Frustrating spins 1/2 on a 10-site fragment of the face-centred cubic lattice

All 10 sites have spin s = 1/2. H = Σ J Sᵢ·Sⱼ over 13 bonds:
J = 2 on 3–6
J = 1 on 1–3, 2–3, 3–4, 3–5, 6–7, 7–9, 7–10, 8–9, 8–10
J = x on 1–4, 2–5, 7–8
As x rises from 0, bound the first point x* at which the ground state's total spin changes.

Bounds are rounded outwards (lower ones down, upper ones up), and the intercepts and slopes of the states' lines are rounded up. Percentages come from the printed bounds.

Write H = A + xB. For x ≤ 0, Lieb–Mattis applies to the sublattices {1,2,4,5,6,9,10} and {3,7,8}, of spins 7×1/2 = 7/2 and 3×1/2 = 3/2, so S = 2. Let E be the lowest energy with S = 2, and F that of the other 5 sectors. Certified diagonalization (<0.1 s) gives, at x = 0:
S | multiplets | energy ≥ | slope ⟨B⟩ ≤
0 | 42 | −3.566 | −1.255
1 | 90 | −3.878 | −0.260
2 | 75 | −4.300 | 0.738
3 | 35 | −3.164 | 0.716
4 | 9 | −1.021 | 0.746
5 | 1 | 2.749 | 0.751

Split B into solvable pieces:
  S₁·S₄ ≥ −(1/2)×(1/2 + 1) = −0.75; likewise S₂·S₅
  S₇·S₈ ≥ −(1/2)×(1/2 + 1) = −0.75
So B ≥ −2×0.75 − 0.75 = −2.25. By Weyl, F ≥ −3.878 − 2.25x while E's state at x = 0 gives E ≤ −4.299 + 0.738x, so x* ≥ 0.421/2.988 ≥ 0.140.

E and F are concave, so they lie above their chords and below their states' lines ⟨A⟩ + x⟨B⟩. The spin holds while one of E's lines is under F's chords, and has changed once one of F's lines is under E's chords. A coarse scan first finds the spin changed at x = 0.5, so start there.
x = 0.5: E ≥ −3.933 with line −4.297 + 0.731x, and F ≥ −4.194 (S = 0) with line −3.565 − 1.256x.
  −4.297 + 0.731x minus F's chord is −0.419 at 0 and 0.2625 at 0.5, so x* ≥ 0.5×0.419/0.6815 ≥ 0.307.
  −3.565 − 1.256x minus E's chord is 0.735 at 0 and −0.26 at 0.5, so x* ≤ 0.5×0.735/0.995 ≤ 0.370.
x = 0.35: E ≥ −4.042 with line −4.298 + 0.733x, and F ≥ −4.006 (S = 0) with line −3.565 − 1.256x.
  [0, 0.35] is safe: at worst, at 0.35, −4.041 < −4.006.
  −4.298 + 0.733x minus F's chord is −0.03545 at 0.35 and 0.2625 at 0.5, so x* ≥ 0.35 + 0.15×0.03545/0.29795 ≥ 0.3678.
  −3.565 − 1.256x minus E's chord is 0.0374 at 0.35 and −0.26 at 0.5, so x* ≤ 0.35 + 0.15×0.0374/0.2974 ≤ 0.3689.

So 0.3678 ≤ x* ≤ 0.3689. The width is 0.30% of the lower end, and Weyl's bound reached 38% of that end. To first order in x, S = 0 would cross at (−3.566 + 4.3)/(0.738 + 1.255) ≈ 0.368. Classical spins start to cant near 0.500. Further diagonalization finds a ground state with S = 0 at x = 0.37, 0.5, 1, 1.5 and 2; S = 1 at x = 3, 5 and 10.